The second electron miniband of a GaAs/AlGaAs superlattice with five layers in 31.5 nm

At zero in-plane momentum, an electron's envelope u(z) has H = −(d/dz) p (d/dz) + V, with p = (38.1/m) meV nm² for a relative mass m. These model layers repeat without end:

layer | material | d (nm) | V (meV) | m
1 | Al0.2Ga0.8As | 2 | 165 | 0.084
2 | GaAs | 12 | 0 | 0.067
3 | Al0.1Ga0.9As | 3 | 85 | 0.075
4 | Al0.2Ga0.8As | 2.5 | 165 | 0.084
5 | GaAs | 12 | 0 | 0.067

Enclose miniband 2 for all Bloch vectors, in meV.

All bounds are rounded outwards (lower ones down, upper ones up). Widths, gaps and percentages come from the printed bounds.

A free (Neumann) cut lets u jump, so it can only lower the levels. A hard (Dirichlet) one forces u = 0, and can only raise them. Neither leaves any dependence on the Bloch vector. Cutting all five interfaces leaves boxes with levels V + p(jπ/d)², from j = 0 if free and j = 1 if hard. Here p ≈ 453.6, 568.7, 508.0, 453.6, 568.7 and pπ²/d² ≈ 1119, 38.98, 557.1, 716.3, 38.98. Rounded outwards, the free levels start 0, 0, 38 and the hard ones 39, 39, 156.

Cutting through the middles of layers 1 and 4 leaves two wells.

between layers | lowest free levels ≥ | lowest hard levels ≤
1 and 4 | 16.3, 65.6 | 22.7, 88.8
4 and 1 | 15.7, 66.4 | 27.0, 108.1

Sorted, these put miniband 2 in [16.3, 27.0] and miniband 3 above 65.6, which proves a gap between them.

Each level is certified by a count. A layer's solution with end values u and w gives ⟨H − E⟩ = a(u² + w²) − 2buw, where q = √(|E − V|/p), a = pq cot qd and b = pq/sin qd (hyperbolic if E < V). Adding these forms gives an exact Schur complement, a cyclic matrix in which neighbouring interfaces couple by −b (the last by +b if u is antiperiodic). So the levels below E number Σ ⌊qd/π⌋, over layers with E > V, plus that matrix's negative pivots (Wittrick–Williams).

By Floquet theory the bottom of miniband 2 is the second antiperiodic level. At E = 22.2, with p and q unrounded in the later columns:

layer | E − V | q | qd | a | b
1 | −142.8 | 0.5611 | 1.122 | 314.84 | 185.36
2 | 22.2 | 0.1976 | 2.371 | −115.74 | 161.30
3 | −62.8 | 0.3516 | 1.055 | 227.92 | 141.58
4 | −142.8 | 0.5611 | 1.403 | 287.26 | 133.23
5 | 22.2 | 0.1976 | 2.371 | −115.74 | 161.30

From the interface before layer 1, the diagonal is 199.10, 199.10, 112.18, 515.18, 171.52 and the corner entry 161.30. These rounded entries have pivots 199, 26.5, −868, 538, 2.8, of the same signs as the exact ones, so the count is 0 + 1 = 1 and the bottom is above 22.2.

The top of miniband 2 is the second periodic level. At E = 24.3:

layer | E − V | q | qd | a | b
1 | −140.7 | 0.5570 | 1.114 | 313.64 | 185.89
2 | 24.3 | 0.2067 | 2.481 | −151.16 | 191.49
3 | −60.7 | 0.3457 | 1.037 | 226.08 | 142.40
4 | −140.7 | 0.5570 | 1.392 | 285.87 | 133.80
5 | 24.3 | 0.2067 | 2.481 | −151.16 | 191.49

From the interface before layer 1, the diagonal is 162.48, 162.48, 74.92, 511.95, 134.71 and the corner entry −191.49. These rounded entries have pivots 162, −50.2, 805, 487, −2.4, of the same signs as the exact ones, so the count is 0 + 2 = 2 and the top is below 24.3.

Bisecting on the same count gives the levels for each choice of cut:

cut at | bottom ≥ | top ≤ | excess over the last row's width | time
every interface | 0 | 39 | 1812% | –
every barrier | 16.3 | 27.0 | 425% | 0.3 s
middle of layer 1 only | 18.00 | 24.56 | 222% | 75 ms on average
middle of layer 2 only | 18.4 | 66.2 | 2243% | –
middle of layer 3 only | 21.67 | 25.39 | 82% | –
middle of layer 4 only | 21.53 | 25.13 | 76% | –
middle of layer 5 only | 20.9 | 65.6 | 2091% | –
no cut | 22.24 | 24.28 | – | 55 ms

The free cut in layer 1 loses about 4.2 at the bottom. Adding γu² just after it and subtracting γu² just before it changes nothing in the uncut crystal, but makes the bound 21.95 at γ = −500, 22.24 at γ = −1000 and 22.12 at γ = −2000 meV nm. These γ are chosen from the uncut crystal's edge state, as about half, once and twice its p(du/dz)/u ≈ −996 there.

With no cut, the bottom is also at most 22.25 and the top at least 24.27, so the width lies in [2.02, 2.04]. Miniband 1 ends in [17.68, 17.69], so the gap below lies in [4.55, 4.57]. Miniband 3 starts in [66.43, 66.44], so the gap above lies in [42.15, 42.17].